What does it cost to align the spins of W⁶⁰⁺?

W⁶⁰⁺ (silicon-like tungsten) has 14 electrons and a fixed nucleus, with H = Σᵢ(−½∇ᵢ² − 74/rᵢ) + W (continuum, nonrelativistic, atomic units), where W sums 1/rᵢⱼ over 91 pairs. Bound the lowest energy E(S) at total spin S = 0, 1, 2, 3, 4, 5, 6 and 7, and compare it with the ground state's, E₀.

Bounds, including those on the percentage cost of full polarization, are rounded outwards (lower ones down, upper ones up). Gaps and percentages come from the printed numbers.

The Hartree–Fock determinant [Ne] 3s² 3p² ³P gives E₀ ≤ −11255. A multiplet of spin S or more has a component with 7 + S electrons up and 7 − S down, which fill levels separately. Without W, shell n holds n² of each at −2738/n²:

S | up, by shell | down, by shell | Σ 1/(2n²) | E(S) ≥
0 | 1 + 4 + 2 | 1 + 4 + 2 | 20/9 | −12169
1 | 1 + 4 + 3 | 1 + 4 + 1 | 20/9 | −12169
2 | 1 + 4 + 4 | 1 + 4 | 20/9 | −12169
3 | 1 + 4 + 5 | 1 + 3 | 155/72 | −11789
4 | 1 + 4 + 6 | 1 + 2 | 25/12 | −11409
5 | 1 + 4 + 7 | 1 + 1 | 145/72 | −11029
6 | 1 + 4 + 8 | 1 | 35/18 | −10648
7 | 1 + 4 + 9 | 0 | 3/2 | −8214

This already excludes S ≥ 5 for the ground state. Smearing the 14 electrons to Gaussians of width s lowers their repulsion, and their difference from a screening charge (charges q shaped like exp(−r²/a²)) has a positive Coulomb energy. Dropping that square gives Onsager's inequality W ≥ Σᵢu(rᵢ) − D, with u(r) = maxₛ[Σq erf(r/√(a² + s²))/r − 1/(√(2π)s)] and D = ΣΣqq′/√(π(a² + a′²)). That leaves independent electrons, whose lowest levels we add up. In −½∇² − 74/r + u with no condition on the spin, (q, a) = (1.8, 0.02), (6.8, 0.061), (5.3, 0.17) gives D ≤ 936.16 and, per electron, the lower bounds 1s² −2545.86, 2s² −562.61, 2p⁶ −550.47, 3s² −232.91, 3p² −228.28, so E₀ ≥ −10442.14 − 936.16 ≥ −11379.

Refitting the screening for each S, and taking a determinant of that spin, brackets each excitation energy:

S | determinant | E(S) ≤ | E(S) ≥ | E(S) − E₀
0 | [Ne] 3s² 3p² | −11254 | −11379 | 0 to 125
1 | [Ne] 3s² 3p² | −11255 | −11379 | 0 to 124
2 | [Ne] 3s 3p³ | −11251 | −11374 | 0 to 128
3 | 1s² 2s² 2p⁵ 3s 3p³ 3d | −10928 | −11043 | 212 to 451
4 | 1s² 2s² 2p⁴ 3s 3p³ 3d² | −10603 | −10709 | 546 to 776
5 | 1s² 2s² 2p³ 3s 3p³ 3d³ | −10275 | −10371 | 884 to 1104
6 | 1s² 2s 2p³ 3s 3p³ 3d⁴ | −9935 | −10022 | 1233 to 1444
7 | 1s 2s 2p³ 3s 3p³ 3d⁵ | −7596 | −7657 | 3598 to 3783

Here are the certificates for four of these rows. For S = 2, (q, a) = (1.9, 0.021), (6.5, 0.061), (5.5, 0.16) and D ≤ 944.99 (the unrounded sum of self-energies near 68.6, 276, 75.4 and cross terms near 216, 73.1, 236). For S = 3, (q, a) = (1.9, 0.021), (5.7, 0.061), (6.3, 0.16) and D ≤ 889.79 (the unrounded sum of self-energies near 68.6, 212, 99.0 and cross terms near 189, 83.7, 237). For S = 5, (q, a) = (1.8, 0.021), (4.3, 0.063), (7.7, 0.16) and D ≤ 772.17 (the unrounded sum of self-energies near 61.6, 117, 148 and cross terms near 132, 96.9, 217). For S = 7, (q, a) = (1.3, 0.029), (4.2, 0.074), (8.5, 0.17) and D ≤ 654.99 (the unrounded sum of self-energies near 23.2, 95.1, 170 and cross terms near 77.5, 72.3, 217). Lower bounds on the filled levels:

subshell | S = 2 | S = 3 | S = 5 | S = 7
1s | 1↑ 1↓ −2545.38 | 1↑ 1↓ −2553.48 | 1↑ 1↓ −2573.14 | 1↑ −2604.70
2s | 1↑ 1↓ −561.86 | 1↑ 1↓ −565.71 | 1↑ 1↓ −574.43 | 1↑ −583.70
2p | 3↑ 3↓ −549.69 | 3↑ 2↓ −554.37 | 3↑ −564.97 | 3↑ −576.85
3s | 1↑ −232.52 | 1↑ −233.57 | 1↑ −236.20 | 1↑ −238.28
3p | 3↑ −227.84 | 3↑ −229.08 | 3↑ −232.13 | 3↑ −234.75
3d | empty | 1↑ −221.89 | 3↑ −225.35 | 5↑ −227.98

So E(2) ≥ −10428.66 − 944.99 ≥ −11374, E(3) ≥ −10152.93 − 889.79 ≥ −11043, E(5) ≥ −9598.69 − 772.17 ≥ −10371 and E(7) ≥ −7001.38 − 654.99 ≥ −7657. As −11043 > −11255, every ground state of W⁶⁰⁺ has S ≤ 2. S = 2 is not excluded: its determinant is 4 above the best one, but its gap is 123. Between neighbouring rows the bounds prove E(2) < E(3), E(3) < E(4), E(4) < E(5), E(5) < E(6) and E(6) < E(7).

Each gap, split by evaluating the steps in the determinant, against its exchange energy X (uncertified):

S | gap | smearing loss | dropped square | the rest | X | gap/X
0 | 125 | 57 | 66 | 2 | 141 | 0.89
1 | 124 | 57 | 66 | 1 | 141 | 0.88
2 | 123 | 56 | 65 | 2 | 143 | 0.86
3 | 115 | 52 | 61 | 2 | 138 | 0.83
4 | 106 | 48 | 56 | 2 | 134 | 0.79
5 | 96 | 44 | 51 | 1 | 132 | 0.73
6 | 87 | 38 | 47 | 2 | 133 | 0.65
7 | 61 | 23 | 36 | 2 | 119 | 0.51

From S = 0 to 7 the antiparallel pairs, which no Fermi hole keeps apart, go from 49 to 0, and the smearing loss from 40% to 19% of X. Full polarization costs between 31.9% and 33.3% of the total binding energy.